A sum of squares for free fermions on a graph of eight sites and twelve bonds

The c are fermion operators, and n = c†c. There are N particles. Enclose the lowest eigenvalue E₀ of
  H = n₂ + n₃ + n₅ + n₆ − (c†₁c₂ + c†₁c₃ + c†₂c₄ + 3c†₂c₅ + 3c†₂c₆ + c†₃c₄ + c†₃c₅ + c†₃c₆ + c†₅c₇ + 3c†₅c₈ + 3c†₆c₇ + c†₆c₈ + h.c.); N = 5

Bounds are rounded outwards (lower ones down, upper ones up). Unless stated otherwise, percentages come from the rounded numbers as printed.

The aim is to write the energy as a constant plus squares A†A, whose means cannot be negative. H is unchanged by complex conjugation and the site permutations (1 4) and (5 6)(7 8). Average the ground state over the group that these generate, and write ≃ between operators that then have equal means. Then H ≃ n₂ + n₃ + 2n₅ − 4c†₁c₂ − 4c†₁c₃ − 12c†₂c₅ − 4c†₃c₅ − 4c†₅c₇ − 12c†₅c₈. Take
  A₁ = c₁ − 6c₂ − 2c₃ + c₄ + 6c₅ + 3c₆ − c₇ − 4c₈
    A₁†A₁ = n₁ + 36n₂ + 4n₃ + n₄ + 36n₅ + 9n₆ + n₇ + 16n₈ − (6c†₁c₂ + 2c†₁c₃ − c†₁c₄ − 6c†₁c₅ − 3c†₁c₆ + c†₁c₇ + 4c†₁c₈ − 12c†₂c₃ + 6c†₂c₄ + 36c†₂c₅ + 18c†₂c₆ − 6c†₂c₇ − 24c†₂c₈ + 2c†₃c₄ + 12c†₃c₅ + 6c†₃c₆ − 2c†₃c₇ − 8c†₃c₈ − 6c†₄c₅ − 3c†₄c₆ + c†₄c₇ + 4c†₄c₈ − 18c†₅c₆ + 6c†₅c₇ + 24c†₅c₈ + 3c†₆c₇ + 12c†₆c₈ − 4c†₇c₈ + h.c.) ≃ 2n₁ + 36n₂ + 4n₃ + 45n₅ + 17n₇ − 24c†₁c₂ − 8c†₁c₃ + 2c†₁c₄ + 36c†₁c₅ − 20c†₁c₇ + 24c†₂c₃ − 108c†₂c₅ + 60c†₂c₇ − 36c†₃c₅ + 20c†₃c₇ + 36c†₅c₆ − 36c†₅c₇ − 54c†₅c₈ + 8c†₇c₈
  A₂ = 5c†₄ − 8c†₆ − 11c†₇ − c†₈
    A₂†A₂ = 211 − 25n₄ − 64n₆ − 121n₇ − n₈ + (40c†₄c₆ + 55c†₄c₇ + 5c†₄c₈ − 88c†₆c₇ − 8c†₆c₈ − 11c†₇c₈ + h.c.) ≃ 211 − 25n₁ − 64n₅ − 122n₇ + 80c†₁c₅ + 120c†₁c₇ − 16c†₅c₇ − 176c†₅c₈ − 22c†₇c₈
  A₃ = 3c†₁ + 2c†₃
    A₃†A₃ = 13 − 9n₁ − 4n₃ − (6c†₁c₃ + h.c.) ≃ 13 − 9n₁ − 4n₃ − 12c†₁c₃
  A₄ = 6c†₂ + 2c†₃ + 4c†₄ + 6c†₅ + 3c†₆ + 5c†₈
    A₄†A₄ = 126 − 36n₂ − 4n₃ − 16n₄ − 36n₅ − 9n₆ − 25n₈ − (12c†₂c₃ + 24c†₂c₄ + 36c†₂c₅ + 18c†₂c₆ + 30c†₂c₈ + 8c†₃c₄ + 12c†₃c₅ + 6c†₃c₆ + 10c†₃c₈ + 24c†₄c₅ + 12c†₄c₆ + 20c†₄c₈ + 18c†₅c₆ + 30c†₅c₈ + 15c†₆c₈ + h.c.) ≃ 126 − 16n₁ − 36n₂ − 4n₃ − 45n₅ − 25n₇ − 48c†₁c₂ − 16c†₁c₃ − 72c†₁c₅ − 40c†₁c₇ − 24c†₂c₃ − 108c†₂c₅ − 60c†₂c₇ − 36c†₃c₅ − 20c†₃c₇ − 36c†₅c₆ − 30c†₅c₇ − 60c†₅c₈
  (Σn − 5) ≃ −5 + 2n₁ + n₂ + n₃ + 2n₅ + 2n₇, whose mean is 0
Let W = 2A₁†A₁ + A₂†A₂ + 8A₃†A₃ + 2A₄†A₄ + 68(Σn − 5), and compare it with the energy term by term:
operator | coefficient in W | in 36H
c†₁c₂ | 2·(−24) + 2·(−48) = −144 | −144
c†₁c₃ | 2·(−8) + 8·(−12) + 2·(−16) = −144 | −144
c†₂c₅ | 2·(−108) + 2·(−108) = −432 | −432
c†₃c₅ | 2·(−36) + 2·(−36) = −144 | −144
c†₅c₇ | 2·(−36) − 16 + 2·(−30) = −148 | −144
c†₅c₈ | 2·(−54) − 176 + 2·(−60) = −404 | −432
n₂ | 2·36 + 2·(−36) + 68 = 68 | 36
n₃ | 2·4 + 8·(−4) + 2·(−4) + 68 = 36 | 36
n₅ | 2·45 − 64 + 2·(−45) + 68·2 = 72 | 72
n₁ | 2·2 − 25 + 8·(−9) + 2·(−16) + 68·2 = 11 | 0
c†₁c₄ | 2·2 = 4 | 0
c†₁c₅ | 2·36 + 80 + 2·(−72) = 8 | 0
c†₁c₇ | 2·(−20) + 120 + 2·(−40) = 0 | 0
c†₂c₃ | 2·24 + 2·(−24) = 0 | 0
c†₂c₇ | 2·60 + 2·(−60) = 0 | 0
c†₃c₇ | 2·20 + 2·(−20) = 0 | 0
c†₅c₆ | 2·36 + 2·(−36) = 0 | 0
n₇ | 2·17 − 122 + 2·(−25) + 68·2 = −2 | 0
c†₇c₈ | 2·8 − 22 = −6 | 0
1 | 211 + 8·13 + 2·126 + 68·(−5) = 227 | 0
So 36H ≃ W − 227 − 11n₁ − 32n₂ + 2n₇ − 4c†₁c₄ − 8c†₁c₅ + 4c†₅c₇ − 28c†₅c₈ + 6c†₇c₈. As ⟨W⟩ ≥ 0 and products of n's have means in [0, 1] and the other terms in [−½, ½], E₀ ≥ (−227 − 11 − 32 − 2 − 4 − 2 − 14 − 3)/36 = −295/36 ≥ −8.1945.

For an upper bound, take the product (unnormalized; a ket lists its sites' occupations, and its own creation operators stand in the order of those sites):
  3|111100⟩ + 5|111010⟩ + |111001⟩ − |110110⟩ − 5|110101⟩ − 7|110011⟩ − 3|101110⟩ − 3|101101⟩ − 4|101011⟩ − 4|100111⟩ − |011011⟩ − |010111⟩ on sites 1, 2, 5, 6, 7 and 8, with ⟨c†₁c₂⟩ = 4/81, ⟨c†₂c₅⟩ = ⟨c†₂c₆⟩ = 23/81, ⟨c†₅c₇⟩ = ⟨c†₆c₈⟩ = −8/81, ⟨c†₅c₈⟩ = ⟨c†₆c₇⟩ = 31/81, ⟨n₂⟩ = 56/81, ⟨n₅⟩ = ⟨n₆⟩ = 35/81
  2|10⟩ + 3|01⟩ on sites 3 and 4, with ⟨c†₃c₄⟩ = 6/13, ⟨n₃⟩ = 4/13
The blocks are created one after another. Between two of them, hopping has mean 0, and densities are independent. This gives −2·(4/81) − 12·(23/81) − 2·(6/13) − 4·(−8/81) − 12·(31/81) = −3028/351 from the hopping and 56/81 + 4/13 + 2·(35/81) = 218/117 from the site terms. So ⟨H⟩ = −2374/351 ≤ −6.7635.

Hence −8.1945 ≤ E₀ ≤ −6.7635, a gap of 17% of the energy that the trial state gains by hopping (8.627). Numerically (uncertified) E₀ ≈ −7.3721, so the lower bound has 57% of the slack. Of the unrounded lower bound's slack in the ground state, in shares rounded to add up, the squares in turn hold 7%, under 1%, under 1%, 2%, and the leftover terms 91%.